Delsarte–Yudin bounds for 60 axes on ℝP¹¹ with the frame potential (1 − r²)⁴

N = 60 undirected axes in ℝ¹² act as classical particles. Two at an angle θ have the distance r = sin θ. The energy E sums (1 − r²)⁴ over all 1770 pairs, and E₀ is its minimum.

Bounds are rounded outwards (lower ones down, upper ones up). Gaps come from the printed bounds.

With t = cos²θ, a pair has f(t) = t⁴. The zonal polynomials of ℝP¹¹ are P₁ = (12t − 1)/11, P₂ = (224t² − 84t + 3)/143, P₃ = (384t³ − 288t² + 48t − 1)/143, P₄ = (12672t⁴ − 14784t³ + 5040t² − 504t + 7)/2431, … By the addition theorem, each structure factor S_k = 1 + (1/30) Σ_pairs P_k(t) is a sum of squares. For h = Σ c_k P_k,
E = 1800 c₀ − 30 h(1) + Σ_pairs (f − h) + 30 Σ_(k≥1) c_k S_k,
so E₀ ≥ 1800 c₀ − 30 h(1) if h ≤ f and c₁, c₂, … ≥ 0.

Where should h touch f? The uniform moments are ⟨t^j⟩ = 1/12, 1/56, … If S₁ to S_m vanished, a particle's 59 partners would have Σ t^j = 60⟨t^j⟩ − 1 = 4, 1/14, … up to j = m. Rule m, the Gauss or Radau quadrature for these sums, puts w partners at each root t of a polynomial. As f's derivatives are nonnegative, its Hermite interpolant there is an h ≤ f. Each has c_k ≥ 0, and proves E₀ ≥ 30 Σ w f. The last column is the rule's own 1 + Σ w P_(m+1)(t), which no real configuration can make negative. All entries are calculated from the unrounded t and w.
m | polynomial | t (w) | f(t) | lower bound | S_(m+1)
1 | 59t − 4 | 0.068 (59) | 2.113×10⁻⁵ | 0.0373 | 0.31
At m = 2 the rule needs w = −165 at t = 0. Rule 1 has S₃ = 1.4, S₄ = 0.80, S₅ = 1.1, S₆ = 0.98, S₇ = 1.0, and nothing negative up to k = 12, so by duality those degrees add nothing.

The tangent at t = 0.07 is, to 7 decimals,
h = 0.000024 + 0.001372(t − 0.07)
= −0.000072 + 0.001372t
= 0.0000423 + 0.0012577 P₁.
Here f − h = (t − 0.07)² f⁽²⁾(ξ)/2 ≥ 0, h(1) = 0.0013 and E₀ ≥ 0.037.

The best of 1000 numerical descents has, numerically, 36 kinds of site, with t from 3×10⁻⁶ to 0.132. Its verified energy gives 0.0373 ≤ E₀ ≤ 0.0800. Relative to the upper bound, the gap is 53% at degree 1.

Of the remaining gap of 0.0427, Σ (f − h) supplies 97.0% (all shares are uncertified, and from unrounded values). Here the trial's pairs are assigned to the relaxed optimum's nearest shell in t:
r | partners, relaxed | partners, trial | share of gap
0.966 | 59.0 | 59 | 97.0%
The S_k supply 3.0%. Forbidding P_k at degree 1 adds the last column to the relative gap. A 0 means zero within the solvers' tolerance.
k | c_k | relaxed S_k | trial S_k | share of gap | loss
1 | 0.00114 | 0 | 0.037 | 3.0% | 47%

No slack term can exceed the gap, so a ground state has every r ≥ 0.73 (by interval bounds on the last f − h; the trial's least is 0.932).